Moment hierarchy for the spin-1/2 anisotropic XY model on a partly bond-decorated hexagonal close-packed lattice, J = (1, 1), η = 0.5

Spins 1/2 with Pauli matrices X, Y, Z sit on the infinite hexagonal close-packed lattice with an extra site on each bond of one kind. Its 3D cell has eight sites (A1, A2, B1 to B6), and B1(0,−1,0) is B1 shifted by (0,−1,0) cells. Each cell's 18 bonds form two symmetry classes:
class 1, J₁ = 1: A1–B1, A1–B1(0,−1,0), A1–B3, A1–B3(1,0,0), A1–B5, A1–B5(1,1,0), A2–B2, A2–B2(1,1,0), A2–B4, A2–B4(0,−1,0), A2–B6, A2–B6(1,0,0) (making sheets)
class 2, J₂ = 1: A1–A2, A1–A2(−1,0,0), A1–A2(0,1,0), A1–A2(0,0,−1), A1–A2(−1,0,−1), A1–A2(0,1,−1) (original bonds, making a connected net)
H = Σ J (XᵢXⱼ + η YᵢYⱼ) counts each bond once, with η = 0.5. Bound the ground-state energy per site, e.

Bounds and proved ranges are rounded outwards (lower ends down, upper ends up). Gaps and percentages come from the printed numbers.

Let x₁, x₂ be the means of ⟨XX⟩ over each class and y₁, y₂ those of ⟨YY⟩ over each class. Then e = 1.5 x₁ + 0.75 x₂ + 0.75 y₁ + 0.375 y₂. Squares give a first bound. Products are symmetrized, so that anticommuting strings cancel, and a string outside H is bounded by ±1.
Call A1 site 0 and B1, B3, B5, B1(0,−1,0), B3(1,0,0), B5(1,1,0), A2, A2(−1,0,0), A2(0,1,0), A2(0,0,−1), A2(−1,0,−1), A2(0,1,−1) sites 1 to 12, with T₁ = X₀X₁+X₀X₂+X₀X₃+X₀X₄+X₀X₅+X₀X₆, T₂ = X₀X₇+X₀X₈+X₀X₉+X₀X₁₀+X₀X₁₁+X₀X₁₂, T₃ = Y₀Y₁+Y₀Y₂+Y₀Y₃+Y₀Y₄+Y₀Y₅+Y₀Y₆ and T₄ = Y₀Y₇+Y₀Y₈+Y₀Y₉+Y₀Y₁₀+Y₀Y₁₁+Y₀Y₁₂. For V = 10.23 + T₁ + 0.5 T₂ + 0.5 T₃ + 0.25 T₄,
  0 ≤ V² = 104.6529 + 20.46 T₁ + 10.23 T₂ + 10.23 T₃ + 5.115 T₄ + T₁² + T₁T₂ + T₁T₃ + 0.5 T₁T₄ + 0.25 T₂² + 0.5 T₂T₃ + 0.25 T₂T₄ + 0.25 T₃² + 0.25 T₃T₄ + 0.0625 T₄².
On average T₁ = 6x₁, T₂ = 6x₂, T₃ = 6y₁, T₄ = 6y₂, T₁² ≤ 36, T₁T₂ ≤ 36, T₁T₃ ≤ 6, T₁T₄ = 0, T₂² ≤ 36, T₂T₃ = 0, T₂T₄ ≤ 6, T₃² ≤ 36, T₃T₄ ≤ 36 and T₄² ≤ 36, so 122.76 x₁ + 61.38 x₂ + 61.38 y₁ + 30.69 y₂ ≥ −213.4029.
Multiplying by 0.01222 gives e ≥ −2.60779 + R, with the remainder R = −0.00013 x₁ − 0.00007 x₂ − 0.00007 y₁ − 0.00004 y₂ (rounded away from zero). Since x₁ ≤ 1, x₂ ≤ 1, y₁ ≤ 1 and y₂ ≤ 1, R ≥ −0.00031. So e ≥ −2.6081.

Any state bounds e from above. These repeat a unit along the given cell vectors, perhaps with commuting or disjoint gates on top, so that interval arithmetic can evaluate them on the infinite lattice.
optimized unit | repeated by | e ≤
eight unentangled spins | (1,0,0) (0,1,0) (0,0,1) | −2.25 + 10⁻⁶
eight spins with 18 commuting gates exp(−iθSᶻSᶻ), one a bond, in local axes | (1,0,0) (0,1,0) (0,0,1) | −2.2698
one 15-site and one 9-site cluster | (1,2,0) (1,1,−1) (1,−1,0) | −2.2603
one 16-site cluster joined by four 4-site gates | (1,2,0) (1,1,−1) (1,0,0) | −2.2668

The matrix ⟨P†Q⟩ over any list of operators is positive semidefinite in every state. A ground state averaged over symmetries keeps its energy, so entries can be equated under translations and 24 point operations, and many vanish or coincide by spin symmetries and time reversal. Optimizing over the remaining entries, or moments, is a semidefinite program, whose dual certificate is verified in interval arithmetic. Lists are centred on A1 and B1, with 1 included, and reach is the sum of an operator's sites' distances from the centre, in bonds. For example, with A1, B1, A2, B3 as sites 0 to 3, the matrix's real part includes
P \ Q | X₀ | X₁ | X₂ | iZ₀Y₂ | iZ₀Y₃
X₀ | 1 | x₁ | x₂ | y₂ | y₁
X₁ | x₁ | 1 | ⟨X₁X₂⟩ | 0 | 0
X₂ | x₂ | ⟨X₁X₂⟩ | 1 | −⟨Z₀Z₂⟩ | 0
iZ₀Y₂ | y₂ | 0 | −⟨Z₀Z₂⟩ | 1 | ⟨Y₂Y₃⟩
iZ₀Y₃ | y₁ | 0 | 0 | ⟨Y₂Y₃⟩ | 1

rung | operators added (how many at each centre) | moments | e ≥ | relative gap to −2.2698 | uncertified x₁, x₂, y₁, y₂ | seconds
1 | X, Y, Z to reach 1 (39+9); H's own bond strings to reach 1 (24+4) | 36 | −2.5156 | 11% | −0.89, −0.89, −0.45, −0.45 | <0.1
2 | X, Y, Z to reach 2 (189+69); H's own bond strings to reach 3 (168+48) | 881 | −2.5156 | 11% | −0.89, −0.89, −0.45, −0.45 | 1
3 | other Pauli strings on bonds to reach 1 (84+14) | 1029 | −2.2727 | 0.13% | −0.99, −0.98, −0.05, −0.03 | 2
4 | X, Y, Z to reach 3 (567+291) | 1569 | −2.2715 | 0.075% | −0.99, −0.99, −0.05, −0.03 | 6

Starting from rung 3's −2.2727, each group of operators is either dropped or extended by one shell:
operators | e ≥ if dropped | next reach (how many) | moments | e ≥ if extended
X, Y, Z | −2.2813 | 3 (567+291) | 1569 | −2.2715
H's own bond strings | −2.2727 | not run | – | –
other Pauli strings on bonds | −2.5156 | not run | – | –
Dropping other Pauli strings on bonds costs most, 0.2429 or 8376% of that rung's gap.

Rung 4 raises the −2.6081 worked out above to −2.2715, with a separate certificate that isn't printed. So −2.2715 ≤ e ≤ −2.2698. Minimizing and maximizing a mean under rung 3 and e ≤ −2.2698 bounds it too.
symmetry-averaged mean | rung 4, uncertified | best trial state | proved range
x₁ | −0.992 | −0.993 | −0.997 to −0.981
x₂ | −0.985 | −0.987 | −0.994 to −0.969
y₁ | −0.048 | −0.041 | not run
y₂ | −0.026 | −0.022 | −0.052 to −0.007
XX on A1–B4 (2 steps) | 0.990 | not run | 0.977 to 0.996
XX on A1–A1(1,0,0) (2 steps) | 0.984 | not run | 0.966 to 0.994
XX on A1–B1(1,0,0) (3 steps) | −0.990 | not run | ≤ −0.972
XX on A1–B5(1,0,0) (3 steps) | −0.990 | not run | not run

At other values of η, rung 3 and a state with commuting gates, its repeating unit and angles chosen afresh for each row, give these bounds, beside the rung's uncertified means:
η | e ≥ | e ≤ | relative gap | x₁ | x₂ | y₁ | y₂ | XX on A1–B4
−0.1 | −2.2509 | −2.2507 | 0.0089% | −1.00 | −1.00 | 0.01 | 0.005 | 1.00
0.1 | −2.2509 | −2.2507 | 0.0089% | −1.00 | −1.00 | −0.01 | −0.005 | 1.00
0.3 | −2.2577 | −2.2571 | 0.027% | −1.00 | −0.99 | −0.03 | −0.02 | 1.00
0.7 | −2.2987 | −2.2886 | 0.44% | −0.97 | −0.96 | −0.09 | −0.05 | 0.97
0.9 | −2.3449 | −2.3136 | 1.4% | −0.92 | −0.89 | −0.16 | −0.12 | 0.91
1.3 | −3.0048 | −2.9856 | 0.64% | −0.10 | −0.07 | −0.96 | −0.94 | 0.04